A spin glass with local fields on the square lattice, repeating every 30 sites

The infinite square lattice consists of the integer points (x, y), with metric R² = x² + y². Spins σ = ±1 have H = −Σ J σσ′ − Σ η σ, with bonds on the pairs at R² = 1. The couplings have periods (6,0) and (0,5). Counting x from 0 along each row, the rows y = 0 to 4 of a cell are abcdef, ghijkl, mnopqr, stuvwx, yzABCD. Two letters name a bond, which may cross into the next cell. Unless listed, J = 1 and η = 0.

Sample 1: J = −1 on bc, de, fl, mn, st, vB; η = −1 on f, l, n; η = 1 on u; η = −2 on y; η = 2 on h, m, t.
Sample 2: J = −1 on cd, dB, sx, tu; η = −1 on j, p, x, y; η = 1 on u, z, C; η = −2 on t; η = 2 on g, i, v, B, D.
Sample 3: J = −1 on af, dB, mr, pq, CD; η = 1 on n; η = −2 on e, t, A; η = 2 on d, f, D.
Sample 4: J = −1 on bh, bz, cA, de, eC, jp, tu; η = −1 on p, v; η = 1 on a, k, s, x; η = −2 on d, j, m, D; η = 2 on C.

Bound each sample's ground-state energy per cell, E₀, over all configurations of the infinite lattice.

Per cell, E = −S + 2W, where S is the sum of the strengths |J| and |η|, and W is that sum over the broken (positive) terms. A loop with a negative product of J, or a path [a…b] with a negative product of J and its two end fields, must break one of these terms. If such loops and paths are weighted so that those through each term add to at most its strength, their total weight is at most W. Those tried here repeat no letter, paths have at most 6 terms, and loops must close in the infinite lattice.

Sample 1 has S = 72. Its shortest candidates have 3 terms ([fl], [hn], [nt]), and the best weights give W ≥ 2. Breaking fl, n in every cell (a single letter is a field) would pay for these, but gives bcih no break. Allowing up to 4, 5, 6 terms (23, 45, 111 candidates) gives 9, 10, 11.
The certificate puts weight 1 on [nt], aflg, bcAz, deCB, ghnm, uvBA, [tzy], [hbay], [mstu], [fDxrm], [hijkl]. So E₀ ≥ −72 + 2·11 = −50.
Setting σ = +1 on the whole cell breaks bc, de, fl, mn, st, vB, f, l, n, y, so W = 11 and E₀ = −50. The shortest loops and paths proved 18% of W. A ground state can break terms with spare strength only at zero density, and here these are cd, ci, dj, ef, ek, io, jp, kq, lr, no, op, ou, pq, pv, qr, qw, sx, sy, vw, wx, wC, yD, CD.

Sample 2 has S = 79. Its shortest candidates have 3 terms ([ij], [pv], [tz], [xD], [yD], [yz]), and the best weights give W ≥ 5. Breaking ij, pv, tz, xD, y in every cell would pay for these, but gives deCB no break. Allowing up to 4, 5 terms (26, 72 candidates) gives 9, 10.
The certificate puts weight 1 on [pv], [tz], [xD], cdji, deCB, mrxs, nout, [gay], [glkj], [tsyD]. So E₀ ≥ −79 + 2·10 = −59.
Setting σ = +1 on the whole cell breaks cd, dB, sx, tu, j, p, t, x, y, so W = 10 and E₀ = −59. The shortest loops and paths proved 50% of W.

Sample 3 has S = 73. Its shortest candidates have 3 terms ([de], [ef], [nt]), and the best weights give W ≥ 3. Breaking de, ef, nt in every cell would pay for these, but gives aflg no break. Allowing up to 4, 5 terms (15, 30 candidates) gives 8, 10.
The certificate puts weight 1 on [ef], [nt], aflg, deCB, mrxs, pqwv, wxDC, [dcA], [djke], [tsyD]. So E₀ ≥ −73 + 2·10 = −53.
Setting σ = +1 only on d, f, D breaks cd, de, dj, ef, fl, mr, pq, xD, yD, n, so W = 10 and E₀ = −53. The shortest loops and paths proved 30% of W.

Sample 4 has S = 76. Its shortest candidates have 3 terms ([CD], [jk], [jp], [ms], [xD]), and the best weights give W ≥ 5. Breaking jk, jp, ms, xD, CD in every cell would pay for these, but gives abhg no break. Allowing up to 4, 5 terms (32, 59 candidates) gives 12, 13.
The certificate puts weight 1 on [xD], abzy, bcih, cdBA, dekj, efDC, ijpo, tuAz, [agm], [syD], [vwC], [klrm], [pvBC]. So E₀ ≥ −76 + 2·13 = −50.
Setting σ = +1 only on b, C breaks ab, bc, cA, de, jp, tu, wC, BC, CD, a, k, s, x, so W = 13 and E₀ = −50. The shortest loops and paths proved 38% of W. Strength is spare on af, fl, gh, gl, hn, kq, mn, ms, no, nt, ou, pq, qr, qw, rx, st, sx, uv, wx, d, j.

All this took 0.2 s, with the cell's loops and paths already listed.